Lowest level of a polyomino of 13 squares with repulsive, hard and free walls

· · · A · ·
· B C D · ·
· E F G H I
J K L · · ·
· M · · · ·

In the union of these 13 unit squares, a particle has the energy ∫|∇ψ|² + ∮αψ², so that ∂ψ/∂n + αψ = 0 on the boundary. Here α = 0 (free, or Neumann) along the right of AD; α = ∞ (hard, ψ = 0) along the right of L and the bottom of L; and α = 2 on every other wall. Bound the lowest eigenvalue λ, in the continuum. Then bound the probabilities of some well-occupied squares.

Bounds, including those on probabilities, are rounded outwards (lower ones down, upper ones up). Gaps and the probabilities' ranges come from the printed bounds.

Along a straight run of squares, the energy per unit probability is at least the lowest level of an interval with the same length and end coefficients.

direction | runs | length | α at the ends | level ≥
along x | A | 1 | 0, 2 | 1.159
along x | BCD | 3 | 0, 2 | 0.202
along x | EFGHI | 5 | 2, 2 | 0.276
along x | JKL | 3 | 2, ∞ | 0.819
along x | M | 1 | 2, 2 | 2.960
along y | ADG | 3 | 2, 2 | 0.631
along y | BEKM | 4 | 2, 2 | 0.399
along y | CFL | 3 | 2, ∞ | 0.819
along y | H, I, J | 1 | 2, 2 | 2.960

No square's two runs are cheaper than B's, so slicing gives λ ≥ 0.601.

From above, try a piecewise bilinear ψ with these corner values:

 ·  ·  ·  3  7  ·  ·
 ·  2  6 10 17  ·  ·
 ·  5 13 16  9  1  0
 0  4  9  0  5  2  0
 1  2  0  0  ·  ·  ·
 ·  0  0  ·  ·  ·  ·

Summed over A to M, ∫|∇ψ|² = (624 + 382 + 328 + 202 + 300 + 798 + 750 + 220 + 16 + 48 + 244 + 324 + 16)/6 = 2126/3 and ∫ψ² = (3390 + 1708 + 4720 + 6136 + 2310 + 3612 + 2364 + 754 + 28 + 132 + 616 + 324 + 16)/36 = 13055/18. The integral of ψ² is 754/3 where α = 2. So λ ≤ 21804/13055 ≤ 1.671.

Hersch's method gives each shared edge its own number p, and adds p∫ψ² over that edge to the energy on one side and −p∫ψ² on the other, which changes nothing in total. Each square then separates into intervals with these Robin coefficients at their ends (α at walls), and λ is at least the lowest square's level. The table gives each interval's two coefficients and its ground state, with rounded constants and coordinates measured within the square, and adds up the exact levels, each rounded down.

square | x ends: ground state | y ends: ground state | level ≥
A | (2, 0): cos(1.08(1−x)) | (−0.63, 2): sin(0.275(1−y) + 0.14) | 1.159 + 0.075 = 1.234
B | (2, −0.5): sin(0.575x + 0.28) | (−0.16, 2): sin(0.958(1−y) + 0.45) | 0.330 + 0.918 = 1.248
C | (0.5, −0.29): sin(0.246x + 0.46) | (0.01, 2): sin(1.08(1−y) + 0.50) | 0.060 + 1.174 = 1.234
D | (0.29, 0): cos(0.514(1−x)) | (0.44, 0.63): cos(0.987y − 0.42) | 0.264 + 0.974 = 1.238
E | (2, −0.31): sin(0.820x + 0.39) | (0.46, 0.16): cos(0.756y − 0.55) | 0.672 + 0.570 = 1.242
F | (0.31, 0.07): cos(0.596x − 0.48) | (1.32, −0.01): cos(0.941y − 0.95) | 0.355 + 0.885 = 1.240
G | (−0.07, 1.31): cos(0.894x + 0.078) | (2, −0.44): sin(0.665y + 0.32) | 0.799 + 0.442 = 1.241
H | (−1.31, 1.35): sinh(1.31(1−x) + 2.1) | (2, 2): cos(1.72y − 0.86) | −1.708 + 2.960 = 1.252
I | (−1.35, 2): sinh(1.31(1−x) + 0.78) | (2, 2): cos(1.72y − 0.86) | −1.715 + 2.960 = 1.245
J | (2, −1.35): sinh(1.31x + 0.78) | (2, 2): cos(1.72y − 0.86) | −1.715 + 2.960 = 1.245
K | (1.35, 0.1): cos(1.02x − 0.92) | (1.35, −0.46): sin(0.455y + 0.32) | 1.042 + 0.206 = 1.248
L | (−0.1, ∞): sin(1.50(1−x)) | (∞, −1.32): sinh(1.01y) | 2.263 − 1.024 = 1.239
M | (2, 2): cos(1.72x − 0.86) | (2, −1.35): sinh(1.31y + 0.78) | 2.960 − 1.715 = 1.245

Hence λ ≥ 1.234, set by A and C. Subdividing tightens this. Each row below uses the optimal p on its grid for the lower bound, and Rayleigh–Ritz with piecewise biquadratic functions for the upper one. Graded parts grow as 1:3:5:… from both ends.

parts per side | numbers p | functions | lower | upper | gap/upper | time
1 | 15 | 70 | 1.240 | 1.410 | 12% | 6 ms
2 equal | 82 | 244 | 1.290 | 1.386 | 6.9% | 20 ms
4 graded | 372 | 904 | 1.325 | 1.366 | 3.0% | 30 ms
8 graded | 1576 | 3472 | 1.342 | 1.359 | 1.3% | 0.1 s
16 graded | 6480 | 13600 | 1.3501 | 1.3564 | 0.46% | 0.7 s

Add a potential ±v where the ground state has probability P. As a trial state it gives λ(±v) ≤ λ ± vP, so with λ ≤ 1.3564, Hersch's lower bounds on λ(+v) and λ(−v) confine P.

place | v | λ(+v) ≥ | λ(−v) ≥ | proved range of P | best trial state
D | 0.5 | 1.4603 | 1.2067 | 20.7% to 30.0% | 25.4%
C | 0.5 | 1.4245 | 1.2608 | 13.6% to 19.2% | 16.4%
F | 0.5 | 1.4174 | 1.2671 | 12.2% to 17.9% | 14.8%
G | 0.5 | 1.4042 | 1.2816 | 9.5% to 15.0% | 12.1%